A sum of squares for three coupled anharmonic coordinates

(a) A particle in three dimensions has H = −∇² + V with V = x⁴ + x²y²/2 + y⁴ + 4x² + xz/4 + 2z² (ħ²/2m = 1). E₀ is its lowest energy. Enclose E₀ between a sum of squares and a Gaussian.
(b) As in (a), with V = x⁴ + 2x²y² + y⁴ + 4x² + xz/4 + 2z².
(c) As in (a), with V = x⁴ + 4x²y² + y⁴ + 4x² + xz/4 + 2z².

Bounds are rounded outwards (lower ones down, upper ones up). Gaps and percentages come from the rounded numbers as printed.

(a) For any real vector field W, H = ΣAᵢ†Aᵢ + U with Aᵢ = ∂ᵢ + Wᵢ and U = V + div W − |W|². So E₀ ≥ min U.

W = (4x/3, 4y/3, 4z/3) has div W = 4 and |W|² = 16x²/9 + 16y²/9 + 16z²/9, so
  U = x⁴ + x²y²/2 + y⁴ + 20x²/9 + xz/4 − 16y²/9 + 2z²/9 + 4
    = (x² − 3y²/4 + 11/18)² + (7/16)(y² − 62/63)² + 2x²y² + (x + z/8)² + 119z²/576 + 1816/567
and E₀ ≥ 1816/567 > 3.20.

W = (13x/6, y, 4z/3) has div W = 9/2 and |W|² = 169x²/36 + y² + 16z²/9, so
  U = x⁴ + x²y²/2 + y⁴ − 25x²/36 + xz/4 − y² + 2z²/9 + 9/2
    = (x² + y²/4 − 31/72)² + (15/16)(y² − 113/270)² + (1/6)(x + 3z/4)² + 37z²/288 + 20171/4860
and E₀ ≥ 20171/4860 > 4.15.

Upper bound. Let ψ² be Gaussian with covariance C = [[α, 0, κ], [0, β, 0], [κ, 0, δ]] and mean 0, so that its kinetic energy is tr C⁻¹/4. Here ⟨V⟩ = 3α² + αβ/2 + 3β² + 4α + κ/4 + 2δ. With α = 5/24, β = 1/3, δ = 1/3 and κ = −1/200, E₀ ≤ (30000/24991 + 3/4 + 18750/24991) + (25/192 + 5/144 + 1/3 + 5/6 − 1/800 + 2/3) < 4.70.

So 4.15 ≤ E₀ ≤ 4.70, a gap of 12% of the zero-point energy. Numerically (uncertified) E₀ ≈ 4.671. On the same scale the lower bounds 3.20 and 4.15 miss it by 31% and 11%, and the upper by 0.62%.

(b) W = (4x/3, 4y/3, 4z/3) has div W = 4 and |W|² = 16x²/9 + 16y²/9 + 16z²/9, so
  U = x⁴ + 2x²y² + y⁴ + 20x²/9 + xz/4 − 16y²/9 + 2z²/9 + 4
    = (x² + y² − 8/9)² + 4(x + z/32)² + 503z²/2304 + 260/81
and E₀ ≥ 260/81 > 3.20.

W = (9x/4, 9y/8, 11z/8) has div W = 19/4 and |W|² = 81x²/16 + 81y²/64 + 121z²/64, so
  U = x⁴ + 2x²y² + y⁴ − 17x²/16 + xz/4 − 81y²/64 + 7z²/64 + 19/4
    = (x² + 37y²/40 − 21/32)² + (231/1600)(y² − 5/28)² + 3x²y²/20 + (1/4)(x + z/2)² + 3z²/64 + 1933/448
and E₀ ≥ 1933/448 > 4.31.

W = (23x/10 + 3z/100, 23y/20, 3x/100 + 7z/5) has div W = 97/20 and |W|² = 52909x²/10000 + 111xz/500 + 529y²/400 + 19609z²/10000, so
  U = x⁴ + 2x²y² + y⁴ − 12909x²/10000 + 7xz/250 − 529y²/400 + 391z²/10000 + 97/20
    = (x² + 199y²/200 − 13109/20000)² + (399/40000)(y² − 91/100)² + x²y²/100 + (1/50)(x + 7z/10)² + 293z²/10000 + 35297/8000
and E₀ ≥ 35297/8000 > 4.41.

Upper bound. Here ⟨V⟩ = 3α² + 2αβ + 3β² + 4α + κ/4 + 2δ. With α = 1/5, β = 3/10, δ = 2/5 and κ = −1/200, E₀ ≤ (4000/3199 + 5/6 + 2000/3199) + (3/25 + 3/25 + 27/100 + 4/5 − 1/800 + 4/5) < 4.82.

So 4.41 ≤ E₀ ≤ 4.82, a gap of 8.6% of the zero-point energy. Numerically (uncertified) E₀ ≈ 4.777. On the same scale the lower bounds 3.20, 4.31 and 4.41 miss it by 33%, 9.8% and 7.7%, and the upper by 0.90%.

(c) W = (4x/3, 4y/3, 4z/3) has div W = 4 and |W|² = 16x²/9 + 16y²/9 + 16z²/9, so
  U = x⁴ + 4x²y² + y⁴ + 20x²/9 + xz/4 − 16y²/9 + 2z²/9 + 4
    = (x² + y² − 8/9)² + 2x²y² + 4(x + z/32)² + 503z²/2304 + 260/81
and E₀ ≥ 260/81 > 3.20.

W = (9x/4, 9y/8, 11z/8) has div W = 19/4 and |W|² = 81x²/16 + 81y²/64 + 121z²/64, so
  U = x⁴ + 4x²y² + y⁴ − 17x²/16 + xz/4 − 81y²/64 + 7z²/64 + 19/4
    = (x² + 7y²/8 − 21/32)² + (15/64)(y² − 1/4)² + 9x²y²/4 + (1/4)(x + z/2)² + 3z²/64 + 551/128
and E₀ ≥ 551/128 > 4.30.

W = (7x/3 + z/30, 37y/30, x/30 + 7z/5) has div W = 149/30 and |W|² = 4901x²/900 + 56xz/225 + 1369y²/900 + 353z²/180, so
  U = x⁴ + 4x²y² + y⁴ − 1301x²/900 + xz/900 − 1369y²/900 + 7z²/180 + 149/30
    = (x² + 7y²/8 − 673/900)² + (15/64)(y² − 34/75)² + 9x²y²/4 + (1/20)(x + z/90)² + 6299z²/162000 + 220691/50625
and E₀ ≥ 220691/50625 > 4.35.

Upper bound. Here ⟨V⟩ = 3α² + 4αβ + 3β² + 4α + κ/4 + 2δ. With α = 1/5, β = 3/10, δ = 2/5 and κ = −1/200, E₀ ≤ (4000/3199 + 5/6 + 2000/3199) + (3/25 + 6/25 + 27/100 + 4/5 − 1/800 + 4/5) < 4.94.

So 4.35 ≤ E₀ ≤ 4.94, a gap of 12% of the zero-point energy. Numerically (uncertified) E₀ ≈ 4.901. On the same scale the lower bounds 3.20, 4.30 and 4.35 miss it by 35%, 12% and 11%, and the upper by 0.80%.